Two proposed lower bounds for masses 3, 1 and ∞ and charges −1, −1/2 and 5

In the 3D continuum (ħ = 1), three particles with masses 3, 1 and ∞ and charges −1, −1/2 and 5 have
H = p₁²/6 + p₂²/2 + 1/(2r₁₂) − 5/r₁₃ − 5/(2r₂₃).
E is the bottom of the spectrum, with particle 3 fixed.
Test these claims.
(a) The state exp(−15r₁₃ − 5r₂₃/2) minimizes the rest of H, and any change to it costs energy, so adding its repulsion gives E ≥ −325/8 + (1/2)·825/343.
(b) 1/r₁₂ ≥ 1/(r₁₃ + r₂₃) ≥ (1/r₁₃ + 1/r₂₃)/4 lowers both attractions by 1/8, so E ≥ −3·(39/8)²/2 − (19/8)²/2.

Final and intermediate bounds are rounded outwards (lower ones down, upper ones up) unless marked otherwise, with their coefficients rounded in the safe direction. The gap comes from the printed bounds.

1. A trial state. Any state's mean energy bounds E from above. Put r₁₂ = x + y, r₁₃ = x + z, r₂₃ = y + z, with volume r₁₂r₁₃r₂₃ dx dy dz. For the weight exp(−αx − βy − γz), let Π = αβγ. In units of 1/Π³, the overlap (the integral of 1) is 2(α + β + γ)(αβ + αγ + βγ) − 4Π, and the integral of 1/r₁₂ is 2α²β² + (α + β + γ)Π. By parts, ψ = e^(−F) has ⟨p²⟩ = ⟨∇²F⟩/2. Take ψ = exp(−7r₁₃/2 − r₂₃/2).
ψ² has (α, β, γ) = (7, 1, 8), Π = 56 and overlap 2·16·71 − 4·56 = 2048. 1/r₁₂ gives 2·7² + 896 = 994, 1/r₁₃ gives 2·56² + 896 = 7168 and 1/r₂₃ gives 2·8² + 896 = 1024.
Then p₁² gives (7/2)·7168 = 25088 and p₂² gives (1/2)·1024 = 512. The kinetic energy is (1/6)·25088 + (1/2)·512 = 13312/3 and the net attraction is −(1/2)·994 + 5·7168 + (5/2)·1024 = 37903.
Multiplying the exponents by λ gives ⟨H⟩ ≤ 2.16667λ² − 18.5073λ. At λ ≈ 4.271, E ≤ −18.5073²/(4·2.16667) ≤ −39.521.

2. A bound that holds. Without 1/(2r₁₂) the ground state is exp(−15r₁₃ − 5r₂₃/2), at −75/2 − 25/8 = −325/8, and the next level is 75/32 higher. The bare ground state has ⟨r₁₂⟩ = 3/30 + 3/5 − (3·15² + 7·15·(5/2) + 3·(5/2)²)/(2·(35/2)³) = 419/686, so by Cauchy–Schwarz 1/(2r₁₂) is at least (1/2)/(419/686) times its projector. That lifts this one state and leaves the next level where it is.
E ≥ −325/8 + min((1/2)/(419/686), 75/32) ≥ −39.807.

3. The claims.
(a) comes to −39.423 (rounded down), and is false: the trial state lies at least 0.098 below it. A small change costs only at second order, and lowers the repulsion at first order. First-order perturbation theory is an upper bound.
(b) comes to −38.469 (rounded down), and is false: the trial state lies at least 1.052 below it. The second inequality is reversed: at the radii 1/15 and 4/5 its sides are 1.15 and 4.06.

Result: −39.807 ≤ E ≤ −39.521. The gap is 0.72% of the trial state's total binding, 39.521.